Free energy of a sixteen-vertex model on the square lattice

Each edge of the infinite square lattice is empty (0) or carries a bond (1). A vertex has Boltzmann weight 1 with two bonds in line, two bonds at a right angle or four bonds; 2 with three bonds; and is otherwise forbidden. Bound κ = lim Z^(1/N), where Z sums these weights on a rectangle of N vertices, with the outgoing edges free. The free energy per vertex is −kT ln κ.

Bounds are rounded outwards (lower ones down, upper ones up), and the gaps between them come from the printed numbers.

Let λₙ and μₙ be the growth factors of Z per row on an open strip and on a cylinder, with rows of n vertices. Building Z column by column instead uses a matrix S that is symmetric, because the weights are mirror symmetric. Rayleigh's principle for S, with half of a strip as trial vector, gives κ^(n−m) ≥ λₙ/λₘ for even m < n, and tr Sⁿ gives κⁿ ≤ μₙ for even n (Calkin–Wilf).

Each growth factor is the top eigenvalue of a transfer matrix T, in which a row stands for the n edges that lead to the next. Rows equivalent under spatial symmetry form one class. Entry (i, j) sums the weights of all rows of class j that can follow one of class i. Rows that are forbidden, or that nothing can follow, are left out.

With no vertices a row is one free edge, so λ₀ = 2.
Strip of 1, on 0, 1: T = [1 4; 4 6], so λ₁ = (7 + √89)/2 ≈ 8.2170.
Strip of 2, on 00, 01, 11: T = [1 6 10; 3 13 12; 10 24 18] has the characteristic factor x³ − 32x² − 141x + 238, so λ₂ ≈ 35.757.
Cylinder of 2, joined both ways round, on 00, 01, 11: T = [1 4 6; 2 7 6; 6 12 10] has the characteristic factor x² − 17x − 46, so μ₂ = (17 + √473)/2 ≈ 19.374.
Strip of 3, on 000, 001, 010, 011, 101, 111: T = [1 6 2 14 9 24; 3 12 7 33 9 30; 2 14 1 10 24 22; 7 33 5 31 30 36; 9 18 24 60 9 36; 24 60 22 72 36 54] maps (11, 17, 13, 24, 25, 42) to (1708, 2605, 2037, 3709, 3894, 6466), so 2605/17 ≤ λ₃ ≤ 2037/13. Numerically, λ₃ ≈ 154.41.
Cylinder of 3, on 000, 001, 011, 111: T = [1 6 15 14; 2 11 22 14; 5 22 33 18; 14 42 54 26] maps (8, 10, 15, 25) to (643, 806, 1205, 1992), so 1992/25 ≤ μ₃ ≤ 806/10. Numerically, μ₃ ≈ 80.139.
Strip of 4, on 0000, 0001, 0010, 0011, 0101, 0110, 0111, 1001, 1011, 1111: T = [1 6 4 14 12 5 34 9 42 58; 3 12 13 30 27 17 79 9 48 72; 2 13 6 22 20 4 30 21 73 56; 7 30 22 67 36 17 83 27 99 90; 6 27 20 36 61 13 71 21 87 66; 5 34 8 34 26 5 38 58 112 74; 17 79 30 83 71 19 101 72 156 108; 9 18 42 54 42 58 144 9 54 90; 21 48 73 99 87 56 156 27 117 108; 58 144 112 180 132 74 216 90 216 162] maps (10, 15, 12, 22, 18, 18, 32, 23, 33, 55) to (6633, 10097, 8135, 14706, 12085, 12278, 21137, 15399, 21972, 36772), so 21137/32 ≤ λ₄ ≤ 12278/18. Numerically, λ₄ ≈ 667.51.
Cylinder of 4, on 0000, 0001, 0011, 0101, 0111, 1111: T = [1 8 20 8 48 34; 2 15 32 14 65 34; 5 32 65 18 96 46; 4 28 36 35 80 30; 12 65 96 40 135 54; 34 136 184 60 216 82] maps (12, 15, 23, 18, 33, 56) to (4224, 5286, 8103, 6246, 11526, 19480), so 6246/18 ≤ μ₄ ≤ 5286/15. Numerically, μ₄ ≈ 349.61.

Each eigenvalue lies between a Rayleigh quotient and the largest ratio (Tv)ᵢ/vᵢ of a positive vector (Collatz–Wielandt), and what follows uses those enclosures unrounded, or the exact values. The table skips some odd n, takes the best m, and gives the least gap so far in ln κ over the estimated entropy, Δ ≈ 1.05 per vertex.
n | m | κ ≥ | κ ≤ | gap/Δ | time
1 | 0 | 4.1084 | – | – | <0.01 s
2 | 0 | 4.2283 | 4.4017 | 3.8% | <0.01 s
3 | 2 | 4.3184 | – | 1.8% | <0.01 s
4 | 2 | 4.3206 | 4.3242 | 0.079% | <0.01 s
5 | 4 | 4.3222 | – | 0.044% | <0.01 s
6 | 4 | 4.322273 | 4.322367 | 0.0021% | <0.01 s
8 | 6 | 4.3223019 | 4.3223053 | 7.5×10⁻⁵% | <0.01 s
10 | 8 | 4.32230243 | 4.32230258 | 3.3×10⁻⁶% | 0.01 s
12 | 10 | 4.3223024413 | 4.3223024488 | 1.7×10⁻⁷% | 0.05 s

Parity matters here: λ₂/λ₁ = 4.352 exceeds κ and μ₃^(1/3) = 4.311 is below κ. The trial vector may also weight the states 0, 1 along each side of the strip: (2, 3) lifts √(λ₂/λ₀) from 4.2283 to 4.3189, and (2, 3) lifts √(λ₄/λ₂) from 4.320619 to 4.322288.

Altogether 1.4637882327 ≤ ln κ ≤ 1.4637882346. With all weights raised to the powers 1 ∓ 0.0001, μ₁₂ gives κ ≤ 4.3221231878 and κ ≤ 4.3224817225. As ln κ is convex in that power, chords to κ ≥ 4.3223024413 bound its slope, the mean log weight per vertex: 0.414726 ≤ ⟨ln w⟩ ≤ 0.414774. So the entropy has 1.049014 ≤ ln κ − ⟨ln w⟩ ≤ 1.049063.